Raising a lower bound with T1 and T2 operators, a few at a time: 5 electrons in 5 orbitals of the cyclohexadienyl radical with its C4–H10 bond stretched to 2.85 Å

The cyclohexadienyl radical (C₆H₇, SMILES C1=C[CH]C=CC1, with its heavy atoms numbered from the left), with its C4–H10 bond stretched from 1.08 to 2.85 Å. Bond lengths in Å: C4–C5 1.36. We keep 5 electrons in 5 localized ROHF/6-31G orbitals of the doublet, and freeze the other 38. Filled in the mean field: 1 = σ(C4–H10), 2 = π(C4–C5). Half filled: 3 = p(C1) − p(C3) + p(C5). Empty: 4 = π*(C4–C5), 5 = σ*(C4–H10).

Let a_p and b_p remove an up and a down electron from orbital p, and E_pq = a_p†a_q + b_p†b_q. Then H = Σ h_pq E_pq + ½ Σ (pq|rs) (E_pq E_rs − δ_qr E_ps) is defined by these rounded integrals, with h_pq = h_qp and (pq|rs) = (qp|rs) = (rs|pq). Any others are set to zero. That can drop small repulsion integrals, apart from their mean field, which we add to h. With that and the rounding, this H is only a model of the active space. Energies are in millihartree.
h11 = −1377, h22 = −1625, h33 = −1165, h44 = −1263, h55 = −1403, h15 = −253, h23 = −7, h24 = −163, h34 = 40
(11|11) = 393, (11|22) = 256, (11|33) = 181, (11|44) = 263, (11|55) = 400, (22|22) = 421, (22|33) = 292, (22|44) = 433, (22|55) = 326, (33|33) = 339, (33|44) = 302, (33|55) = 215, (44|44) = 466, (44|55) = 342, (55|55) = 457
(12|12) = 8, (14|14) = 10, (15|15) = 176, (23|23) = 56, (24|24) = 113, (25|25) = 11, (34|34) = 59, (45|45) = 15
(11|15) = −28, (11|23) = 4, (11|24) = 58, (11|34) = −2, (22|15) = 115, (22|23) = 32, (22|24) = 44, (22|34) = −31, (33|15) = 59, (33|23) = −34, (33|24) = −15, (33|34) = 34, (44|15) = 125, (44|23) = 37, (44|24) = 40, (44|34) = −37, (55|15) = 41, (55|23) = 6, (55|24) = 88, (55|34) = −4
(12|14) = 7, (12|25) = 8, (12|45) = 10, (14|25) = 9, (14|45) = 11, (15|23) = 3, (15|24) = 48, (23|24) = −26, (23|34) = −54, (24|34) = 28, (25|45) = 11

E₀ is the lowest energy of this finite-basis H for 5 electrons with total spin 1/2. ⟨H⟩ is linear in the moments γ_pq = ⟨E_pq⟩ and Γ(pq|rs) = ⟨E_pq E_rs⟩ − δ_qr γ_ps, the spin-free one- and two-electron reduced density matrices (RDMs). As H is real, we can take the state to be real, with γ_pq = γ_qp and Γ(pq|rs) = Γ(rs|pq) = Γ(qp|sr). Minimizing ⟨H⟩ over all values of the moments that meet a chosen set of necessary conditions is a semidefinite program, and gives a lower bound (the variational 2-RDM method, or bootstrap).

Our operators are the excitations E_pq, the triplet excitations M_pq = √6 b_p†a_q, the singlet pairs S_pq = b_q a_p + b_p a_q, the triplet pairs T_pq = √6 a_q a_p, the hole pairs S† and T†, and c_p = √2 a_p and c†. The square roots only clear fractions. Averaging a state over all directions of its spin leaves γ and Γ unchanged, so we always do so, for trial states too. Then γ and Γ determine the averages of our operators' products, through ⟨a_p†a_q⟩ = γ_pq/2, ⟨a_p†b_r†b_s a_q⟩ = [2Γ(pq|rs) + Γ(ps|rq)]/6 and ⟨a_p†a_r†a_s a_q⟩ = [Γ(pq|rs) − Γ(ps|rq)]/6, and the same with a and b exchanged.

The N-representability conditions that we impose are:
- Sum rules, two for the number of electrons and one for the total spin: Σ γ_pp = 5, Σ_r Γ(pq|rr) = 4γ_pq and Σ Γ(pq|qp) = −4.
- The square O†O has ⟨O†O⟩ ≥ 0 for every real combination O of the operators in a chosen basis, so that their moment matrix ⟨A†B⟩ is positive semidefinite. It has a block for each type of operator, and the constant 1 counts as type E. Complete blocks give the P (S, T), Q (S†, T†) and G (E, M) conditions.

For a cubic operator O, the three-body terms cancel in the anticommutator {O†, O} = O†O + OO†, which we take as its square. So ⟨{O†, O}⟩ ≥ 0 is one more condition on the same moments (Erdahl). Cubic operators in the basis get blocks of their own, with entries ⟨{A†, B}⟩. The blocks Ec and Ma hold the products E_pq c_r (spin 1/2) and M_pq a_r (spin 3/2), and if complete they give the T2 condition. Sc and Ta hold S_pq c_r (spin 1/2) and T_pq a_r (spin 3/2), and give T1. Not all are independent, as S_pq c_r + S_qr c_p + S_rp c_q = 0.

This H is small enough to diagonalize, so we do that first. To make a trial state, we take the main kets of the exact lowest state, and optimize and round their amplitudes. This trial state, which we don't normalize, gives an upper bound. In its kets, pq creates the singlet pair a_p†b_q† + a_q†b_p†, pp creates a_p†b_p†, and a lone p creates a_p†.
ψ = 200|11 22 3⟩ − 85|22 55 3⟩ + 30|11 23 4⟩ − 29|11 44 3⟩ + 22|15 22 3⟩ + 14|13 22 5⟩ − 13|23 55 4⟩ + 13|44 55 3⟩ + 11|11 24 3⟩ − 8|11 33 4⟩ + 8|12 45 3⟩ − 7|11 22 4⟩ + 7|11 33 2⟩ + 7|11 44 2⟩ − 4|33 55 2⟩ + 4|33 55 4⟩ + 3|35 44 1⟩ − 3|44 55 2⟩ + 2|15 23 4⟩ + 2|15 33 2⟩ + 2|22 55 4⟩ − 2|24 55 3⟩ − |15 33 4⟩
Its energy is U ≈ −4568.701, and its correlation energy, counted from its first ket, is 112. The orbitals hold 1.68, 1.92, 1.00, 0.08 and 0.32 electrons. By the gap we mean U minus the lower bound, and by a gain or loss a rise or fall of the lower bound. We also use E₀ to judge our progress and decide when to stop.

We start with every linear and quadratic operator in the basis. The bound is then −4578.64.

At each step we look for single operators or small groups that would rule out the current minimizer, and shortlist them, mainly by cheap estimates that use ψ. We try each candidate by solving again, and keep the one that raises the bound most per operator. Those that we show or work through are picked afterwards: the winner, and a sample that favours large gains and violations. Choices are made before rounding, and ties or very near ties are broken arbitrarily. Gains, losses and computed bounds follow from the rounded gaps, so a very small gain or loss shows as zero. Moments, matrix entries, weights and other diagnostics are each rounded from unrounded values, so they can disagree in the last digits, or show as zero when small. Numbers are computed in floating point unless they are called proved. Proved bounds are rounded outwards, and the windows between them come from the printed numbers, as do percentages. By the minimizer we mean the optimal moments, taken near their analytic centre if they aren't unique.

If a square averages to −v at the minimizer, forcing it up to zero should raise the bound by about kv²/2, where k is its stiffness. A new operator often gains more than that, since it allows other squares too. One extra solve gives the stiffness of every square: 1/k = gᵀ(∇²Φ)⁻¹g, where g is the gradient of that average with respect to the independent moments, and Φ = −μ Σ log det is the interior-point solver's barrier, summed over the blocks and scalar inequalities, at the central path's point with μ = gap/200.

Step 1. The gap is 9.94. We try 24 candidates, and show 10.
(a) The minimizer has Γ(35|53) = −0.22 (−0.14 in ψ; coefficient 0 in ⟨H⟩) and Γ(11|33) = 1.64 (1.68 in ψ). For A = S13c5 and B = S35c1,
⟨{A†, A}⟩ = 4 − 2γ11 − 2γ33 − 2γ55 + 2Γ(11|33) + Γ(11|55) + 2Γ(13|31) + Γ(33|55) = −0.11
⟨{A†, B}⟩ = −2 + γ11 + γ33 + γ55 − Γ(11|33) − Γ(13|31) + Γ(15|51) − Γ(33|55) − Γ(35|53) = 0.11, ⟨{B†, B}⟩ = 4 − 2γ11 − 2γ33 − 2γ55 + Γ(11|33) + Γ(11|55) + 2Γ(33|55) + 2Γ(35|53) = −0.06
So O = A − 0.8B has ⟨{O†, O}⟩ = −0.32, against 0.061 in ψ.
Adding S13c5 and S35c1 would give the enlarged matrix the lowest eigenvalue −0.20, whose eigenvector's square has stiffness 40, which suggests a gain of 0.80. They gain 0.70, and separately they gain 0.12 and 0.03.
(b) The minimizer has Γ(44|44) = 0.08 (0.04 in ψ) and Γ(34|43) = 0.002 (−0.021 in ψ; coefficient 59 in ⟨H⟩, counting every term with this moment). For A = M43a4 and B = M23a4,
⟨{A†, A}⟩ = 3γ44 − Γ(33|44) − 2Γ(34|43) − 3Γ(44|44) = −0.05
⟨{A†, B}⟩ = 3γ24 − Γ(23|34) − 2Γ(24|33) − 3Γ(24|44) = −0.39, ⟨{B†, B}⟩ = 3γ22 − 2Γ(22|33) − 2Γ(22|44) − Γ(23|32) − Γ(24|42) + Γ(33|44) − Γ(34|43) = 2.89
So O = A + 0.1B has ⟨{O†, O}⟩ = −0.10, against 0.046 in ψ.
Adding M23a4 and M43a4 would give eigenvalue −0.10 and stiffness 220, so we expect 1.1. They gain 1.06, and separately they gain 0.00 and 0.27.
(c) The minimizer has Γ(23|32) = −0.87 (−0.91 in ψ; coefficient 56 in ⟨H⟩) and Γ(22|33) = 1.87 (1.91 in ψ). For A = T23a4,
⟨{A†, A}⟩ = 6 − 3γ22 − 3γ33 − 3γ44 + Γ(22|33) + Γ(22|44) − Γ(23|32) − Γ(24|42) + Γ(33|44) − Γ(34|43) = −0.12
So O = A has ⟨{O†, O}⟩ = −0.12, against 0.007 in ψ.
Adding T23a4 would give eigenvalue −0.12 and stiffness 250, so we expect 1.8. It gains 2.06.
Gains from other candidates: E31c5, E35c1 and E35c5 → 0.94; M22a3 → 0.81; M22a4 and M32a3 → 0.82; M42a3 and M43a4 → 1.11; M43a4 → 0.27; S11c3, S13c5 and S35c1 → 1.01; S13c5 → 0.12.
We keep T23a4.

The dual solution is a certificate: it writes ⟨H⟩ as the bound plus nonnegative terms, such as weighted squares. A term's slack is its value in ψ, so the slacks add up to the gap and show where the bound, or ψ, falls short. In a tight certificate, an operator's square can therefore have a large weight only if the operator nearly annihilates ψ. A certificate's split into squares isn't unique, so squares that we quote in different places can come from different splits.

Step 2. The gap is 7.88. We try 23 candidates, and show 9.
Slack in each block or other part of the certificate, leaving out any that rounds to zero: E 4.6, M 1.6, S 0.8, S† 0.4, T† 0.2, Ta 0.3.
Terms with most slack, taking at most one from each block: the square of E24 + 0.65 E15 + 0.61 E22 − 1.83 + … with weight 110 has 1.6; the square of M24 − 0.16 M42 + 0.13 M33 + 0.11 M22 + … with weight 51 has 0.7.
The minimizer has Γ(11|33) = 1.646 (1.678 in ψ). For A = S33c1,
⟨{A†, A}⟩ = 8 − 4γ11 − 8γ33 + 4Γ(11|33) + 4Γ(33|33) = −0.09
So O = A has ⟨{O†, O}⟩ = −0.090, against 0.020 in ψ.
Adding S33c1 would give eigenvalue −0.093 and stiffness 37, so we expect 0.16. It gains 0.23.
Other candidates:
add | lowest eigenvector of the enlarged matrix | eigenvalue −v | eigenvector's square in ψ | k | kv²/2 | gain
E25c1 | E25c1 | −0.010 | 0.019 | 130 | 0.01 | 0.00
E31c5, E35c1, E35c5 | 0.8 E31c5 − 0.5 E35c1 − 0.3 E35c5 | −0.088 | 0.020 | 20 | 0.08 | 0.13
E53c3 | E53c3 | −0.023 | 0.0051 | 540 | 0.14 | 0.22
M11a4, M12a5, M14a5 | M11a4 + 0.2 M12a5 − 0.07 M14a5 | −0.043 | 0.031 | 310 | 0.29 | 0.29
S13c5 | S13c5 | −0.040 | 0.0060 | 16 | 0.01 | 0.01
S22c3, S23c4, S34c2, S44c3 | 0.8 S23c4 − 0.6 S34c2 − 0.1 S22c3 + 0.1 S44c3 | −0.075 | 0.0036 | 650 | 1.8 | 1.97
S55c1 | S55c1 | −0.039 | 0 | 400 | 0.30 | 0.29
T14a5 | 0.9 T14a5 − 0.4 T23a4 | −0.019 | 0.011 | 220 | 0.04 | 0.08
We keep S22c3, S23c4, S34c2 and S44c3. To see why S23c4 and S22c3 go together, note that S23c4|11 23 4⟩ = S22c3|11 22 3⟩ and S23c4|11 24 3⟩ = −0.5 S22c3|11 22 3⟩. In ψ, |11 23 4⟩, |11 24 3⟩ and |11 22 3⟩ have amplitudes 30, 11 and 200, so they cancel in S23c4 − 0.12 S22c3. Its square averages to 0.048 in ψ, against 0.12 for S23c4 alone. The new certificate has S22c3 in the square of S23c4 − 0.96 S34c2 − 0.21 S22c3 + 0.2 S44c3, with weight 21, and its cross terms with S22c3 supply −34 of the coefficient −108 of Γ(23|34) in ⟨H⟩.

Step 3. The gap is 5.91. We try 32 candidates, and show 9.
The minimizer has γ22 = 1.893 (1.915 in ψ) and Γ(12|45) = −0.17 (−0.09 in ψ; coefficient 20 in ⟨H⟩). For A = E25c1 and B = E45c5,
⟨{A†, A}⟩ = 2γ22 − Γ(11|22) + Γ(11|55) + 2Γ(25|52) = −0.020
⟨{A†, B}⟩ = −Γ(12|45) − Γ(15|42) = 0.10, ⟨{B†, B}⟩ = γ44 − Γ(44|55) + Γ(55|55) = 0.35
So O = A − 0.2B has ⟨{O†, O}⟩ = −0.046, against 0.014 in ψ.
Adding E25c1 and E45c5 would give eigenvalue −0.043 and stiffness 160, so we expect 0.15. They gain 0.12, and separately they gain 0.03 and 0.00.
Other candidates:
add | eigenvector | −v | in ψ | k | kv²/2 | gain
M11a5, M21a4 | M11a5 − 0.2 M21a4 | −0.050 | 0.036 | 480 | 0.60 | 0.38
M11a5, M21a4, M31a3 | M11a5 − 0.2 M21a4 + 0.09 M31a3 | −0.074 | 0.022 | 140 | 0.38 | 0.60
S13c5 | S13c5 + 0.2 S23c4 − 0.1 S34c2 − 0.04 S22c3 + … | −0.049 | 0.0059 | 22 | 0.03 | 0.14
S22c4 | S22c4 + 0.1 S23c4 − 0.07 S34c2 + 0.07 S44c3 + … | −0.038 | 0.0009 | 300 | 0.22 | 0.18
S25c1 | 0.7 S23c4 + 0.6 S25c1 − 0.5 S34c2 − 0.1 S22c3 + … | −0.0082 | 0.0080 | 220 | 0.01 | 0.01
S33c1 | S33c1 | −0.068 | 0.020 | 44 | 0.10 | 0.13
S55c1 | S55c1 | −0.041 | 0 | 350 | 0.29 | 0.23
T14a5 | T14a5 − 0.1 T23a4 | −0.036 | 0.012 | 270 | 0.17 | 0.20
We keep S55c1, which takes three electrons from σ(C4–H10) and σ*(C4–H10).

Step 4. The gap is 5.68. We try 69 candidates, and show 8.
Slack by part: E 3.0, M 1.1, S 0.7, S† 0.3, T† 0.1, Sc 0.1, Ta 0.4.
Terms with most slack: the square of E54 + 0.73 E14 − 0.66 E25 + 0.6 E12 + … with weight 10 has 1.0; the square of M24 − 0.23 M55 + 0.16 M22 + 0.14 M33 + … with weight 30 has 0.5; the square of S45 + 0.21 S14 + 0.18 S25 + 0.17 S12 + … with weight 18 has 0.5.
The minimizer has Γ(35|53) = −0.18 (−0.14 in ψ; coefficient 0 in ⟨H⟩) and Γ(13|35) = 0.17 (0.10 in ψ; coefficient 0 in ⟨H⟩). For A = S35c1, B = S13c5 and C = S11c3,
⟨{A†, A}⟩ = 4 − 2γ11 − 2γ33 − 2γ55 + Γ(11|33) + Γ(11|55) + 2Γ(33|55) + 2Γ(35|53) = 0.00
⟨{A†, B}⟩ = −2 + γ11 + γ33 + γ55 − Γ(11|33) − Γ(13|31) + Γ(15|51) − Γ(33|55) − Γ(35|53) = 0.04, ⟨{B†, B}⟩ = 4 − 2γ11 − 2γ33 − 2γ55 + 2Γ(11|33) + Γ(11|55) + 2Γ(13|31) + Γ(33|55) = −0.04
⟨{A†, C}⟩ = 2γ15 − 2Γ(11|15) − 2Γ(13|35) − 2Γ(15|33) = −0.58, ⟨{B†, C}⟩ = 2γ15 − 2Γ(11|15) + 2Γ(13|35) = 0.23, ⟨{C†, C}⟩ = 8 − 8γ11 − 4γ33 + 4Γ(11|11) + 4Γ(11|33) = 3.86
So O = A − 0.8B + 0.2C has ⟨{O†, O}⟩ = −0.24, against 0.035 in ψ.
Adding S11c3, S13c5 and S35c1 would give eigenvalue −0.14 and stiffness 18, so we expect 0.18. They gain 0.29, and separately they gain 0.01, 0.12 and 0.14.
Other candidates:
add | eigenvector | −v | in ψ | k | kv²/2 | gain
E31c5, E35c1, E35c5 | 0.7 E35c1 − 0.6 E31c5 + 0.3 E35c5 | −0.12 | 0.014 | 21 | 0.15 | 0.13
M11a5, M21a4, M31a3 | M11a5 − 0.2 M21a4 + 0.1 M31a3 | −0.063 | 0.022 | 140 | 0.28 | 0.44
S13c5 | 0.9 S13c5 + 0.3 S23c4 − 0.2 S34c2 − 0.05 S22c3 + … | −0.046 | 0.0055 | 23 | 0.02 | 0.12
S13c5, S35c1, S55c3 | 0.7 S35c1 − 0.6 S13c5 − 0.1 S55c3 + 0.1 S34c2 + … | −0.14 | 0.017 | 19 | 0.19 | 0.29
S22c4 | S22c4 + 0.2 S23c4 − 0.1 S34c2 + 0.08 S44c3 + … | −0.029 | 0.0010 | 290 | 0.12 | 0.09
S35c1 | 0.7 S35c1 + 0.6 S34c2 − 0.5 S23c4 + 0.1 S22c3 + … | −0.021 | 0.029 | 76 | 0.02 | 0.14
T13a5 | 0.9 T23a4 + 0.4 T13a5 | −0.013 | 0.0075 | 890 | 0.08 | 0.13
We keep M11a5, M21a4 and M31a3. The new certificate has M31a3 in the square of M11a5 − 0.21 M21a4 + 0.03 M31a3, with weight 10.

Step 5. The gap is 5.24. We try 59 candidates, and show 4.
Gains from some candidates: E31c5 → 0.02; S22c4 → 0.12; S55c4 → 0.02; T13a5 → 0.09.
A larger group can help where its members can't. So when progress is slow, we may also add many of a block's operators at once, and repeatedly drop those that the certificate needs least. Of the groups along the way that are small enough for one step (never over 14) and keep over 15% of the gain that the pruning starts with, we take the one that gains most per operator. Blocks that are hardly violated or lack fewer than four operators are left out. A dash means that the operators added gain too little to be worth pruning, or that pruning left no such group. In block Ec the pruning starts from only 64 of the missing operators.
block | lowest eigenvalue if complete | missing operators | gain from all | group left by pruning | its gain | per operator
Ec | −0.14 | 125 | 3.58 | E11c2, E11c4, E12c1, E14c1, E14c5, E15c2, E31c5, E35c1, E51c2, E51c4, E52c1, E52c5, E54c5, E55c2 | 0.37 | 0.026
Ma | −0.086 | 47 | 1.07 | M11a3, M13a5, M22a3, M23a4, M32a4, M42a3, M43a4, M53a5 | 0.25 | 0.031
Sc | −0.20 | 45 | 3.17 | S13c5, S22c1, S22c4, S24c1, S24c5, S33c1, S33c2, S44c1, S44c2 | 1.23 | 0.14
Ta | −0.041 | 9 | 0.14 | – | – | –
We keep S13c5, S22c1, S22c4, S24c1, S24c5, S33c1, S33c2, S44c1 and S44c2.

Step 6. The gap is 4.01. We try 50 candidates, and show 9.
The off-diagonal moments that lower the minimizer's energy most, relative to ψ, are Γ(15|24) = −0.12 (−0.08 in ψ; coefficient 96 in ⟨H⟩), Γ(23|34) = 0.288 (0.268 in ψ; coefficient −108 in ⟨H⟩), Γ(24|55) = −0.043 (−0.031 in ψ; coefficient 176 in ⟨H⟩) and Γ(22|23) = −0.073 (−0.043 in ψ; coefficient 64 in ⟨H⟩).
The minimizer has Γ(11|22) = 3.205 (3.219 in ψ) and Γ(22|55) = 0.598 (0.612 in ψ). For A = S25c1, B = S12c5 and C = S11c4,
⟨{A†, A}⟩ = 4 − 2γ11 − 2γ22 − 2γ55 + Γ(11|22) + Γ(11|55) + 2Γ(22|55) + 2Γ(25|52) = −0.02
⟨{A†, B}⟩ = −2 + γ11 + γ22 + γ55 − Γ(11|22) − Γ(12|21) + Γ(15|51) − Γ(22|55) − Γ(25|52) = 0.021, ⟨{B†, B}⟩ = 4 − 2γ11 − 2γ22 − 2γ55 + 2Γ(11|22) + Γ(11|55) + 2Γ(12|21) + Γ(22|55) = 0.02
⟨{A†, C}⟩ = −2Γ(12|45) − 2Γ(15|42) = 0.12, ⟨{B†, C}⟩ = 2Γ(12|45) = −0.24, ⟨{C†, C}⟩ = 8 − 8γ11 − 4γ44 + 4Γ(11|11) + 4Γ(11|44) = 1.38
So O = A − 0.9B − 0.2C has ⟨{O†, O}⟩ = −0.12, against 0.017 in ψ.
Adding S11c4, S12c5 and S25c1 would give eigenvalue −0.075 and stiffness 37, so we expect 0.10. They gain 0.20, and separately they gain 0.07, 0.09 and 0.07.
Other candidates:
add | eigenvector | −v | in ψ | k | kv²/2 | gain
E25c1, E45c1 | 0.9 E25c1 + 0.4 E45c1 | −0.032 | 0.0093 | 120 | 0.06 | 0.03
M41a2 | M11a5 − 0.1 M21a4 + 0.06 M31a3 − 0.04 M41a2 | −0.0053 | 0.0076 | 2600 | 0.04 | 0.05
S14c5 | 0.8 S14c5 + 0.5 S13c5 + 0.2 S22c4 − 0.1 S44c2 + … | −0.031 | 0.014 | 45 | 0.02 | 0.06
S33c4 | 0.7 S33c4 − 0.5 S23c4 + 0.3 S34c2 + 0.3 S22c4 + … | −0.027 | 0.0023 | 300 | 0.11 | 0.22
S34c1 | 0.9 S33c1 + 0.3 S34c1 − 0.3 S24c1 − 0.2 S24c5 + … | −0.034 | 0.043 | 110 | 0.06 | 0.20
S45c1 | 0.7 S44c2 + 0.4 S45c1 + 0.4 S22c4 − 0.3 S13c5 + … | −0.0080 | 0.011 | 490 | 0.02 | 0.05
S55c2 | 0.9 S44c2 + 0.3 S34c2 + 0.2 S23c4 − 0.04 S55c2 + … | −0.0018 | 0.0064 | 4000 | 0.01 | 0.02
T13a5 | 0.9 T13a5 + 0.3 T23a4 | −0.029 | 0.0075 | 70 | 0.03 | 0.05
We keep S33c4.

Step 7. The gap is 3.79. We try 51 candidates, and show 5.
Terms with most slack: the square of E54 + E14 − 0.76 E25 − 0.73 E21 + … with weight 6.8 has 0.7; the square of M24 + 0.15 M33 − 0.14 M42 + 0.12 M22 + … with weight 77 has 0.7.
Gains from some candidates: M41a2 → 0.05; M44a5 → 0.01; S14c3 → 0.05; S33c5 → 0.13; S34c1 → 0.16.
We again add many operators at once and prune them. In block Ec the pruning starts from only 64 of the missing operators.
block | lowest eigenvalue if complete | missing operators | gain from all | group left by pruning | its gain | per operator
Ec | −0.084 | 125 | 2.32 | E11c2, E11c4, E12c1, E14c1, E14c5, E15c2, E35c1, E51c2, E51c4, E52c1, E52c5, E54c5, E55c2, E55c4 | 0.38 | 0.027
Ma | −0.064 | 47 | 0.66 | M22a5, M33a5, M41a2, M42a5, M51a5 | 0.19 | 0.038
Sc | −0.10 | 35 | 1.72 | S11c2, S11c4, S14c5, S15c2, S15c4, S25c1, S33c5, S34c1, S35c1, S55c2, S55c3 | 1.43 | 0.13
Ta | −0.028 | 9 | 0.04 | – | – | –
We keep S34c1.

Step 8. The gap is 3.63. We try 51 candidates, and show 7.
Slack by part: E 1.66, M 0.72, S 0.22, S† 0.26, Ma 0.10, Sc 0.53, Ta 0.14.
The minimizer has γ22 = 1.902 (1.915 in ψ) and Γ(11|24) = −0.040 (−0.059 in ψ; coefficient 116 in ⟨H⟩). For A = E25c1 and B = E45c1,
⟨{A†, A}⟩ = 2γ22 − Γ(11|22) + Γ(11|55) + 2Γ(25|52) = −0.010
⟨{A†, B}⟩ = 2γ24 − Γ(11|24) + 2Γ(25|54) = −0.032, ⟨{B†, B}⟩ = 2γ44 − Γ(11|44) + Γ(11|55) + 2Γ(45|54) = 0.04
So O = A + 0.5B has ⟨{O†, O}⟩ = −0.032, against 0.011 in ψ.
Adding E25c1 and E45c1 would give eigenvalue −0.027 and stiffness 110, so we expect 0.04. They gain 0.02, and separately they gain 0.01 and 0.00.
Other candidates:
add | eigenvector | −v | in ψ | k | kv²/2 | gain
M41a2 | M11a5 − 0.1 M21a4 + 0.06 M31a3 − 0.03 M41a2 | −0.0048 | 0.0072 | 3000 | 0.03 | 0.05
M43a5 | M11a5 − 0.1 M21a4 + 0.06 M31a3 − 0.05 M43a5 | −0.0012 | 0.011 | 1600 | <0.01 | 0.00
S11c5 | 0.9 S11c5 + 0.4 S24c5 − 0.09 S24c1 − 0.03 S33c1 + … | −0.013 | 0.0032 | 610 | 0.05 | 0.09
S14c5 | 0.8 S14c5 + 0.6 S13c5 + 0.3 S22c4 − 0.09 S44c2 + … | −0.020 | 0.012 | 37 | 0.01 | 0.06
S33c5 | 0.7 S24c5 + 0.4 S24c1 − 0.4 S33c5 + 0.2 S55c1 + … | −0.0039 | 0.0041 | 6800 | 0.05 | 0.20
T13a5 | 0.9 T13a5 + 0.4 T23a4 | −0.015 | 0.0075 | 69 | 0.01 | 0.02
We keep S33c5.

Step 9. The gap is 3.43. We try 68 candidates, and show 5.
Gains from some candidates: S23c1 → 0.08; S34c5 → 0.07; S45c1 → 0.04; S55c2 → 0.02; T13a5 → 0.03.
We again add many operators at once and prune them. In block Ec the pruning starts from only 64 of the missing operators.
block | lowest eigenvalue if complete | missing operators | gain from all | group left by pruning | its gain | per operator
Ec | −0.077 | 125 | 1.99 | E11c2, E11c4, E12c1, E14c1, E14c5, E15c2, E51c2, E51c4, E52c1, E52c5, E55c2 | 0.16 | 0.015
Ma | −0.074 | 47 | 0.57 | M22a5, M33a5, M41a2, M42a5, M51a5 | 0.18 | 0.036
Sc | −0.090 | 33 | 1.36 | S11c2, S11c4, S14c5, S15c2, S15c4, S25c1, S35c1, S55c2, S55c3 | 1.07 | 0.12
Ta | −0.025 | 9 | 0.03 | – | – | –
We keep S11c2, S11c4, S14c5, S15c2, S15c4, S25c1, S35c1, S55c2 and S55c3.

Step 10. The gap is 2.358. We try 27 candidates.
Slack by part: E 0.41, M 0.61, S 0.44, S† 0.22, Sc 0.59, Ta 0.09.
Terms with most slack: the square of M24 + 0.15 M33 − 0.14 M42 + 0.13 M22 + … with weight 81 has 0.6; the square of S45 + 0.25 S14 + 0.14 S25 + 0.12 S12 + … with weight 26 has 0.41.
As a check, we then solve for each operator not yet in block Sc, with these gains: S11c3 → 0.032; S11c5 → 0.009; S12c3 → 0.016; S12c4 → 0.004; S12c5 → 0.000; S13c2 → 0.008; S13c4 → 0.002; S14c2 → 0.004; S14c3 → 0.002; S15c3 → 0.000; S22c5 → 0.009; S23c1 → 0.046; S23c5 → 0.000; S24c3 → 0.000; S25c3 → 0.000; S25c4 → 0.001; S34c5 → 0.034; S35c2 → 0.000; S35c4 → 0.003; S44c5 → 0.001; S45c1 → 0.000; S45c2 → 0.001; S45c3 → 0.012; S55c4 → 0.112.
The same check in block Ta gives only gains that round to zero.
The best of these is also the best of our candidates. We keep S55c4, which takes three electrons from π*(C4–C5) and σ*(C4–H10). Note that (S15c4)†|15 22 3⟩ = −(S55c4)†|11 22 3⟩ and (S15c4)†|13 22 5⟩ = 0.5 (S55c4)†|11 22 3⟩. In ψ, |15 22 3⟩, |13 22 5⟩ and |11 22 3⟩ have amplitudes 22, 14 and 200, so they cancel in the adjoint of S15c4 + 0.075 S55c4. Its square averages to 0.0074 in ψ, against 0.045 for S15c4 alone. The new certificate has S55c4 in the square of S15c4 + 0.66 S15c2 − 0.42 S25c1 + 0.09 S14c5 + 0.07 S55c4 + …, with weight 27, and its cross terms with S55c4 supply 15 of the coefficient 82 of Γ(15|55) in ⟨H⟩.

Step 11. The gap is 2.246. We try 24 candidates, and show 7.
(a) The minimizer has γ33 = 1.005 (1.001 in ψ) and Γ(11|23) = −0.15 (−0.09 in ψ; coefficient 8 in ⟨H⟩). For A = S33c1, B = S12c3 and C = S13c2,
⟨{A†, A}⟩ = 8 − 4γ11 − 8γ33 + 4Γ(11|33) + 4Γ(33|33) = 0.022
⟨{A†, B}⟩ = 2γ23 − 2Γ(11|23) − 2Γ(12|31) − 2Γ(23|33) = 0.131, ⟨{B†, B}⟩ = 4 − 2γ11 − 2γ22 − 2γ33 + 2Γ(11|22) + Γ(11|33) + 2Γ(12|21) + Γ(22|33) = 1.62
⟨{A†, C}⟩ = 2γ23 + 2Γ(12|31) − 2Γ(23|33) = 0.121, ⟨{B†, C}⟩ = −2 + γ11 + γ22 + γ33 − Γ(11|22) − Γ(11|33) − Γ(12|21) − Γ(13|31) + Γ(23|32) = −0.75, ⟨{C†, C}⟩ = 4 − 2γ11 − 2γ22 − 2γ33 + Γ(11|22) + 2Γ(11|33) + 2Γ(13|31) + Γ(22|33) = 1.58
So O = A − 0.15B − 0.15C has ⟨{O†, O}⟩ = −0.015, against 0.018 in ψ.
Adding S12c3 and S13c2 would give eigenvalue −0.018 and stiffness 140, so we expect 0.023. They gain 0.039, and separately they gain 0.018 and 0.012.
(b) The minimizer has Γ(35|53) = −0.157 (−0.142 in ψ; coefficient 0 in ⟨H⟩) and γ55 = 0.332 (0.323 in ψ). For A = S35c1, B = S13c5, C = S11c3 and D = S55c3,
⟨{A†, A}⟩ = 4 − 2γ11 − 2γ33 − 2γ55 + Γ(11|33) + Γ(11|55) + 2Γ(33|55) + 2Γ(35|53) = 0.0514
⟨{A†, B}⟩ = −2 + γ11 + γ33 + γ55 − Γ(11|33) − Γ(13|31) + Γ(15|51) − Γ(33|55) − Γ(35|53) = −0.0063, ⟨{B†, B}⟩ = 4 − 2γ11 − 2γ33 − 2γ55 + 2Γ(11|33) + Γ(11|55) + 2Γ(13|31) + Γ(33|55) = 0.006
⟨{A†, C}⟩ = 2γ15 − 2Γ(11|15) − 2Γ(13|35) − 2Γ(15|33) = −0.427, ⟨{B†, C}⟩ = 2γ15 − 2Γ(11|15) + 2Γ(13|35) = 0.075, ⟨{C†, C}⟩ = 8 − 8γ11 − 4γ33 + 4Γ(11|11) + 4Γ(11|33) = 3.88
⟨{A†, D}⟩ = 2γ15 + 2Γ(13|35) − 2Γ(15|55) = 0.424, ⟨{B†, D}⟩ = 2γ15 − 2Γ(13|35) − 2Γ(15|33) − 2Γ(15|55) = −0.077, ⟨{C†, D}⟩ = 4Γ(15|15) = −2.82, ⟨{D†, D}⟩ = 8 − 4γ33 − 8γ55 + 4Γ(33|55) + 4Γ(55|55) = 3.89
So O = A − 0.4B + 0.07C − 0.07D has ⟨{O†, O}⟩ = −0.0045, against 0.0030 in ψ.
Adding S11c3 would give eigenvalue −0.0067 and stiffness 600, so we expect 0.013. It gains 0.041.
Gains from other candidates: S11c5 → 0.016; S12c3 and S45c3 → 0.021; S23c1 → 0.039; S34c5 → 0.032; S45c2 and S45c3 → 0.025.
We keep S11c3. Note that S35c1|15 22 3⟩ = −0.5 S11c3|11 22 3⟩ and S35c1|13 22 5⟩ = −0.5 S11c3|11 22 3⟩. In ψ, |15 22 3⟩, |13 22 5⟩ and |11 22 3⟩ have amplitudes 22, 14 and 200, so they cancel in S35c1 + 0.09 S11c3. Its square averages to 0.012 in ψ, against 0.060 for S35c1 alone.

Step 12. The gap is 2.205. We try 23 candidates, and show 8.
(a) The minimizer has γ33 = 1.005 (1.001 in ψ) and Γ(11|23) = −0.14 (−0.09 in ψ; coefficient 8 in ⟨H⟩). For A = S33c1 and B = S23c1,
⟨{A†, A}⟩ = 8 − 4γ11 − 8γ33 + 4Γ(11|33) + 4Γ(33|33) = 0.021
⟨{A†, B}⟩ = −4γ23 + 2Γ(11|23) + 4Γ(23|33) = −0.243, ⟨{B†, B}⟩ = 4 − 2γ11 − 2γ22 − 2γ33 + Γ(11|22) + Γ(11|33) + 2Γ(22|33) + 2Γ(23|32) = 1.69
So O = A + 0.14B has ⟨{O†, O}⟩ = −0.014, against 0.016 in ψ.
Adding S23c1 would give eigenvalue −0.016 and stiffness 140, so we expect 0.018. It gains 0.038.
(b) The minimizer has γ55 = 0.331 (0.323 in ψ). For A = S55c1 and B = S11c5,
⟨{A†, A}⟩ = 8 − 4γ11 − 8γ55 + 4Γ(11|55) + 4Γ(55|55) = 0.0004
⟨{A†, B}⟩ = 4γ15 − 4Γ(11|15) − 4Γ(15|55) = −0.0032, ⟨{B†, B}⟩ = 8 − 8γ11 − 4γ55 + 4Γ(11|11) + 4Γ(11|55) = 0.009
So O = A + 0.3B has ⟨{O†, O}⟩ = −0.00071, against 0 in ψ.
Adding S11c5 would give eigenvalue −0.0015 and stiffness 6800, so we expect 0.008. It gains 0.019.
(c) The minimizer has γ33 = 1.005 (1.001 in ψ) and Γ(11|23) = −0.14 (−0.09 in ψ; coefficient 8 in ⟨H⟩). For A = S33c1, B = S12c3 and C = S13c2,
⟨{A†, A}⟩ = 8 − 4γ11 − 8γ33 + 4Γ(11|33) + 4Γ(33|33) = 0.021
⟨{A†, B}⟩ = 2γ23 − 2Γ(11|23) − 2Γ(12|31) − 2Γ(23|33) = 0.125, ⟨{B†, B}⟩ = 4 − 2γ11 − 2γ22 − 2γ33 + 2Γ(11|22) + Γ(11|33) + 2Γ(12|21) + Γ(22|33) = 1.62
⟨{A†, C}⟩ = 2γ23 + 2Γ(12|31) − 2Γ(23|33) = 0.118, ⟨{B†, C}⟩ = −2 + γ11 + γ22 + γ33 − Γ(11|22) − Γ(11|33) − Γ(12|21) − Γ(13|31) + Γ(23|32) = −0.75, ⟨{C†, C}⟩ = 4 − 2γ11 − 2γ22 − 2γ33 + Γ(11|22) + 2Γ(11|33) + 2Γ(13|31) + Γ(22|33) = 1.57
So O = A − 0.14B − 0.14C has ⟨{O†, O}⟩ = −0.014, against 0.016 in ψ.
Adding S12c3 and S13c2 would give eigenvalue −0.016 and stiffness 150, so we expect 0.019. They gain 0.038, and separately they gain 0.017 and 0.012.
Gains from other candidates: S12c3 → 0.017; S12c3 and S45c3 → 0.020; S34c5 → 0.025; S45c2 → 0.007; S45c2 and S45c3 → 0.023.
We keep S23c1. The new certificate has S23c1 in the square of S24c5 + 0.98 S24c1 − 0.49 S33c1 − 0.016 S23c1 + …, with weight 32, and its cross terms with S23c1 supply −1.0 of the coefficient −4 of Γ(11|34) in ⟨H⟩.

At steps 3, 4 and 11 we also tried adding many operators at once and pruning them, but got no better small group. With 33 operators added, the bound is −4570.868 and the gap is 2.167. We stop here, after trying two more steps and undoing them, because they gain little per operator. The first one's best candidate, S11c5, would gain only 0.019. Adding many operators at once and pruning them gives no better small group.

To judge what completing one block would gain, we can add up kv²/2 over the negative eigenvectors that it would have at the last minimizer:
block | lowest eigenvalue | Σ kv²/2 | gain
Ec | −0.010 | 0.45 | 0.747
Ma | −0.014 | 0.20 | 0.237
Sc | −0.0084 | 0.028 | 0.100
Ta | −0.00013 | <0.001 | 0.001
Completing every cubic block would leave a gap of 1.351.

Call an orbital full if it holds over 1.5 electrons in ψ, empty if under 0.5, and otherwise half-full. This is what the bound loses when a whole class of operators is taken out of the basis, leaving aside the constant and any linear operators:
block | takes electrons from | puts them into | operators | loss
Ma | empty, full | full | 2 | 0.000
Ma | full, half-full | half-full | 1 | 0.000
Sc | full, full, full | – | 2 | 0.415
Sc | full, full, half-full | – | 3 | 1.05
Sc | empty, full, full | – | 5 | 1.90
Sc | empty, full, half-full | – | 5 | 2.19
Sc | empty, empty, full | – | 7 | 1.88
Sc | full, half-full, half-full | – | 2 | 0.589
Sc | empty, half-full, half-full | – | 2 | 0.345
Sc | empty, empty, half-full | – | 2 | 1.30
Sc | empty, empty, empty | – | 1 | 0.121
Ta | empty, full, half-full | – | 1 | 0.067

The sum-of-squares certificate for the conditions that we chose, rounded to rational numbers and verified in exact arithmetic, proves E₀ ≥ −4570.869. These are some of its main squares:
weight | operator | slack
62 | S11† + 0.4 S55† − 0.38 S15† + 0.09 S22† + … | 0.03
41 | S24c5 + 0.99 S24c1 − 0.47 S33c1 − 0.27 S33c5 + … | 0.13
33 | S15c2 + 0.67 S15c4 − 0.31 S14c5 − 0.14 S11c4 + … | 0.13
26 | S22c4 − 0.48 S34c2 + 0.39 S25c1 − 0.34 S33c2 + … | 0.06
21 | S23c4 − 0.86 S34c2 + 0.52 S44c2 + 0.36 S13c5 + … | 0.12
14 | S15c4 − 0.78 S25c1 + 0.34 S14c5 − 0.2 S55c2 + … | 0.07
Since S34c2 takes an electron from the nearly empty π*(C4–C5), and its adjoint puts an electron into the nearly full π(C4–C5), both nearly annihilate ψ, and its square averages to only 0.078 there.

With the trial state, we have proved −4570.869 ≤ E₀ ≤ −4568.700, a window of 2.169, or 1.9% of ψ's correlation energy. Our earlier diagonalization gave E₀ ≈ −4568.884, so the lower bound is off by 1.985 and the upper by 0.184.